Ground-state phase diagram of the Ising model on the chain

The infinite chain has a site at every integer x, and R is the distance between two sites. Each site has a spin σ = ±1, and H = Σ J σᵢσⱼ + Σ Y σᵢσⱼσₖσₗ, counting each pair once, with couplings labelled by symmetry class. Y acts on every image of the straight row −1, 0, 2, 3 (1 per site).

class | R² | example | pairs per site
1 | 1 | 0 to 1 | 1
2 | 4 | 0 to 2 | 1
3 | 9 | 0 to 3 | 1

Bound the ground-state energy per site, E₀, for all real J₁, J₂, J₃ and Y.

With spatial averages C = ⟨σᵢσⱼ⟩ and U = ⟨σᵢσⱼσₖσₗ⟩, the energy per site is E = J₁C₁ + J₂C₂ + J₃C₃ + YU. An inequality that holds in every state of a small cluster can be averaged over all the cluster's symmetry images. That makes it a linear constraint on these moments in any configuration, periodic or not. Below, a, b, c, … are the values on a cluster's sites, in order, and brackets give the classes of their pairs.

On the straight row a at 0, b at 1, c at 2 [ab, bc in class 1; ac in 2], ⟨(a−b+c)²⟩ = 3 − 4C₁ + 2C₂ ≥ 1, as the sum is odd, so L₁ = 1 − 2C₁ + C₂ ≥ 0.
On the straight row a at 0, b at 1, c at 3 [ab in 1; bc in 2; ac in 3], (a−b+c)² ≥ 1 gives L₂ = 1 − C₁ − C₂ + C₃ ≥ 0.
On the sites of L₂, (a+b−c)² ≥ 1 gives L₃ = 1 + C₁ − C₂ − C₃ ≥ 0.
On the sites of L₁, (a+b+c)² ≥ 1 gives L₄ = 1 + 2C₁ + C₂ ≥ 0.
On the straight row a at −1, b at 0, c at 2, d at 3, add these lines, whose means follow the arrows:
  −(ab + cd) → −2C₁
  abcd → U
Over 2⁴ states the least sum is −1, so L₅ = 1 − 2C₁ + U ≥ 0.
On the sites of L₅, add:
  −(ac + bd) → −2C₃
  abcd → U
Over 2⁴ states the least sum is −1, so L₆ = 1 − 2C₃ + U ≥ 0.
On the sites of L₅, add:
  ac + bd → 2C₃
  abcd → U
Over 2⁴ states the least sum is −1, so L₇ = 1 + 2C₃ + U ≥ 0.
On the sites of L₅, add:
  ab + cd → 2C₁
  abcd → U
Over 2⁴ states the least sum is −1, so L₈ = 1 + 2C₁ + U ≥ 0.
On the straight row a at −1, b at 0, c at 1, d at 2, e at 3, add:
  −(ab + de) − 2(bc + cd) → −6C₁
  2(ac + bd + ce) → 6C₂
  −(ad + be) → −2C₃
  −2abde → −2U
Over 2⁵ states the least sum is −4, so L₉ = 2 − 3C₁ + 3C₂ − C₃ − U ≥ 0.
On the sites of L₉, add:
  −(ab + de) → −2C₁
  −(ac + bd + ce) → −3C₂
  ad + be → 2C₃
  abde → U
Over 2⁵ states the least sum is −2, so L₁₀ = 2 − 2C₁ − 3C₂ + 2C₃ + U ≥ 0.
On the sites of L₉, add:
  ab + de → 2C₁
  −(ac + bd + ce) → −3C₂
  −(ad + be) → −2C₃
  abde → U
Over 2⁵ states the least sum is −2, so L₁₁ = 2 + 2C₁ − 3C₂ − 2C₃ + U ≥ 0.
On the sites of L₉, add:
  2(bc + cd) + ab + de → 6C₁
  2(ac + bd + ce) → 6C₂
  ad + be → 2C₃
  −2abde → −2U
Over 2⁵ states the least sum is −4, so L₁₂ = 2 + 3C₁ + 3C₂ + C₃ − U ≥ 0.

These, with the obvious 1 − U ≥ 0, enclose a polytope with 8 vertices. As E is linear, its least value at a vertex bounds E₀ from below.

vertex | k with Lₖ = 0 | C₁ | C₂ | C₃ | U | E
I | 1, 2, 3, 5, 6, 9, 10, 11 | 1 | 1 | 1 | 1 | J₁ + J₂ + J₃ + Y
II | 2, 3, 4, 7, 8, 10, 11, 12 | −1 | 1 | −1 | 1 | J₂ + Y − J₁ − J₃
III | 3, 4, 6, 9, 12 | −1/3 | −1/3 | 1 | 1 | (3J₃ + 3Y − J₁ − J₂)/3
IV | 1, 4, 5, 6, 7, 8, 9, 12 | 0 | −1 | 0 | −1 | −J₂ − Y
V | 1, 2, 7, 9, 12 | 1/3 | −1/3 | −1 | 1 | (J₁ − J₂ − 3J₃ + 3Y)/3
VI | 1, 2, 5, 7, 10 | 1/2 | 0 | −1/2 | 0 | (J₁ − J₃)/2
VII | 3, 4, 6, 8, 11 | −1/2 | 0 | 1/2 | 0 | (J₃ − J₁)/2
VIII | 5, 6, 7, 8, 10, 11 | 0 | 1/3 | 0 | −1 | (J₂ − 3Y)/3

Periodic structures realize these:
I: σ = +1 everywhere.
II: σ = −1 only where x ≡ 0 mod 2 (2-site cell).
III: σ = +1 only where x ≡ 0 mod 3 (3-site cell).
IV: σ = −1 only where x ≡ 0, 1 mod 4 (4-site cell).
V: σ = −1 only where x ≡ 0, 1, 2 mod 6 (6-site cell).
VI: σ = −1 only where x ≡ 0, 1, 2, 3 mod 8 (8-site cell).
VII: σ = −1 only where x ≡ 0, 1, 3, 6 mod 8 (8-site cell).
VIII: σ = −1 only where x ≡ 0, 1, 2, 3, 5, 10 mod 12 (12-site cell).

As all 8 are realized, the bound is always exact. A realized vertex is a ground state wherever no adjacent vertex (in brackets) is lower, for example:
VI: J₁ + 2J₂ + 3J₃ + 2Y ≥ 0 (I), 2J₂ + 2Y ≥ 3J₁ + J₃ (II), J₃ ≥ J₁ + 2J₂ + 2Y (IV), 6Y ≥ J₁ + 2J₂ + 3J₃ (V), 2J₂ + 3J₃ ≥ 3J₁ + 6Y (VIII).
VII: 3J₁ + 2J₂ + J₃ + 2Y ≥ 0 (I), 2J₂ + 2Y ≥ J₁ + 3J₃ (II), J₁ + 3J₃ + 6Y ≥ 2J₂ (III), J₁ ≥ 2J₂ + J₃ + 2Y (IV), 3J₁ + 2J₂ ≥ 3J₃ + 6Y (VIII).
VIII: 3J₁ + 2J₂ + 3J₃ + 6Y ≥ 0 (I), 2J₂ + 6Y ≥ 3J₁ + 3J₃ (II), J₂ ≤ 0 (IV), 3J₁ + 6Y ≥ 2J₂ + 3J₃ (VI), 3J₃ + 6Y ≥ 3J₁ + 2J₂ (VII).

The last table starts from the box in which each moment has its own range, and admits the Lₖ by cluster size. It counts the region's vertices and those that a structure realizes. The searches whose results were kept took 0.1 s, with candidate clusters and inequalities already listed.

inequalities | vertices | realized | relative volume
none | 16 | 2 | 10.8
up to 3 sites | 12 | 4 | 3.00
up to 4 sites | 10 | 7 | 1.50
up to 5 sites | 8 | 8 | 1.00